Ground-state bootstrap of a loop of three Josephson junctions

Superconducting islands 1 and 2 and the ground, 0, are joined by the junctions 1–0, 1–2 (flux phase π) and 2–0 (area 2). A junction of the default area, 1, has capacitance C and Josephson energy 1, in units of e²/2C. H = 4nᵀc⁻¹n + V, where c is the capacitance matrix in units of C, nⱼ = −i ∂/∂φⱼ counts Cooper pairs, with no cut-off, and
  V = −cos φ₁ − 2 cos φ₂ + cos(φ₁ − φ₂).
Bound the ground energy E₀ on both sides.

Bounds, including derived ones, are rounded outwards (lower ones down, upper ones up). Gaps and growth factors come from the printed numbers.

Here c = [2, −1; −1, 3], so the charging energy is 2.4n₁² + 1.6n₁n₂ + 1.6n₂². The ground state is invariant under (φ₁, φ₂) → (−φ₁, −φ₂). For an angle θ, write i[H, θ] = 2κm with [θ, m] = i, and V′ = i[m, V]. The stationarity of m sin tθ is the recursion 2κt⟨m cos tθ m⟩ = ⟨V′ sin tθ⟩ − ½κt³⟨cos tθ⟩. For instance, at t = 1:
  θ = φ₁: κ = 2.4, m = (3n₁ + n₂)/3, V′ = (3 sin φ₁ + 2 sin φ₂ − 2 sin(φ₁ − φ₂))/3
    ⟨m cos θ m⟩ = (15 − 36⟨cos φ₁⟩ − 10⟨cos φ₂⟩ − 15⟨cos 2φ₁⟩ − 10⟨cos(φ₁ + φ₂)⟩ + 10⟨cos(φ₁ − φ₂)⟩ + 10⟨cos(2φ₁ − φ₂)⟩)/144
  θ = φ₁ − φ₂: κ = 2.4, m = (2n₁ − n₂)/3, V′ = (2 sin φ₁ − 2 sin φ₂ − 3 sin(φ₁ − φ₂))/3
    ⟨m cos θ m⟩ = (−15 + 10⟨cos φ₁⟩ + 10⟨cos φ₂⟩ − 36⟨cos(φ₁ − φ₂)⟩ − 10⟨cos(2φ₁ − φ₂)⟩ − 10⟨cos(φ₁ − 2φ₂)⟩ + 15⟨cos(2φ₁ − 2φ₂)⟩)/144
  θ = φ₂: κ = 1.6, m = 0.5n₁ + n₂, V′ = 0.5 sin φ₁ + 2 sin φ₂ + 0.5 sin(φ₁ − φ₂)
    ⟨m cos θ m⟩ = (20 − 5⟨cos φ₁⟩ − 16⟨cos φ₂⟩ − 5⟨cos(φ₁ + φ₂)⟩ + 5⟨cos(φ₁ − φ₂)⟩ − 20⟨cos 2φ₂⟩ + 5⟨cos(φ₁ − 2φ₂)⟩)/64

For a real periodic F, H is the local energy ε = (H exp F)/exp F plus a positive form in the operators ∂ⱼ − ∂ⱼF. Take
  F = 0.24 cos φ₁ + 0.64 cos φ₂ − 0.24 cos(φ₁ − φ₂)
  ∂₁F = −0.24 sin φ₁ + 0.24 sin(φ₁ − φ₂)
  ∂₂F = −0.64 sin φ₂ − 0.24 sin(φ₁ − φ₂)
  ε = −0.46592 − 0.30112 cos φ₁ − 0.88384 cos φ₂ + 0.06912 cos 2φ₁ + 0.12288 cos(φ₁ + φ₂) + 0.30112 cos(φ₁ − φ₂) + 0.32768 cos 2φ₂ − 0.09216 cos(2φ₁ − φ₂) − 0.12288 cos(φ₁ − 2φ₂) + 0.06912 cos(2φ₁ − 2φ₂)
A sum of squares proves ε ≥ −1.12, so E₀ ≥ −1.12. With more harmonics,
  F = 0.25 cos φ₁ + 0.78 cos φ₂ − 0.01 cos(φ₁ + φ₂) − 0.25 cos(φ₁ − φ₂) − 0.03 cos 2φ₂ + 0.01 cos(φ₁ − 2φ₂)
  ε = −0.64016 − 0.22384 cos φ₁ − 0.56112 cos φ₂ + 0.077 cos 2φ₁ + 0.088 cos(φ₁ + φ₂) + 0.22384 cos(φ₁ − φ₂) + 0.29072 cos 2φ₂ − 0.008 cos(2φ₁ + φ₂) − 0.09984 cos(2φ₁ − φ₂) − 0.03072 cos(φ₁ + 2φ₂) − 0.088 cos(φ₁ − 2φ₂) − 0.07504 cos 3φ₂ + 0.00028 cos(2φ₁ + 2φ₂) + 0.077 cos(2φ₁ − 2φ₂) + 0.00144 cos(φ₁ + 3φ₂) + 0.03072 cos(φ₁ − 3φ₂) + 0.00288 cos 4φ₂ − 0.008 cos(2φ₁ − 3φ₂) − 0.00144 cos(φ₁ − 4φ₂) + 0.00028 cos(2φ₁ − 4φ₂)
Now ε ≥ −1.06, so E₀ ≥ −1.06.

At level L, an operator O combines products of up to L of V's exponentials, and of up to L − 1 with one nⱼ. Every state has ⟨O†O⟩ ≥ 0, and the ground state is stationary and has ⟨O†[H, O]⟩ ≥ 0 too. The least and greatest ⟨H⟩ that they allow bound E₀, by exactly checked semidefinite duals. The gap is from the lower bound to the best trial energy, relative to the energy gained from V, −E₀ ≈ 0.951.

L | operators | lower, from ⟨O†O⟩ alone | lower | upper | gap | seconds
1 | 9 | −1.167 | −1.066 | none | 0.12 | 0.07
2 | 33 | −0.967 | −0.95140 | −0.106 | 8.4×10⁻⁴ | 0.4
3 | 75 | −0.9529 | −0.95060591 | −0.318 | 8.5×10⁻⁷ | 4

Trial states give E₀ ≤ −0.885 (a product state) and E₀ ≤ −0.95060510 (all |nⱼ| ≤ 15). The bootstrap's upper bound can't pass about −0.48, the ground energy with n shifted by (0.5, 0), whose commutators are the same. With constraints left out at level 2:

restriction | lower | distance from the best trial energy grows by
no exponential multiplies an nⱼ | −0.979 | ×36
only multiples of one term's angle | −0.9529 | ×2.9
no product of two exponentials | −0.974 | ×29
no new operator uses φ₁ | −0.9556 | ×6.3
no new operator uses φ₁ − φ₂ | −0.9556 | ×6.3

The constraints bound other means too. The last two columns are uncertified.

mean of | certified at level 2, with ⟨H⟩ ≤ the trial energy | an optimum of ⟨O†O⟩ ≥ 0 at level 1 | product state
cos φ₁ | [0.087, 0.098] | 0.15 | 0.14
cos(φ₁ − φ₂) | [−0.098, −0.087] | −0.15 | 0.093
cos φ₂ | [0.610, 0.631] | 0.63 | 0.65
n₁² | [0.0222, 0.0254] | 0.035 | 0.011
n₁n₂ | [−0.0131, −0.0109] | −0.018 | 0 within 10⁻⁴
n₂² | [0.263, 0.283] | 0.21 | 0.27

O = 0.7 sin φ₁ − sin φ₂ + 0.7 sin(φ₁ − φ₂) has zero mean, ⟨O[H, O]⟩ ≤ 2.586 and ⟨O²⟩ ≥ 1.48, so E₁ − E₀ ≤ 1.748 (diagonalization gives 1.618). With a flux phase of 0 on junction 1–2 instead, level 2 and a trial state put E₀ in [−1.5099, −1.5065], lower by at least 0.555. With a flux phase of π/2 on junction 1–2 instead, level 2 and a trial state put E₀ in [−1.2704, −1.2682], lower by at least 0.317. Second-order perturbation theory gives −1.667, which is provably too low. The harmonic approximation min V + ½Σω, with min V ≈ −2.25 and ω ≈ 1.414, 2.449, gives −0.3185, which is provably too high.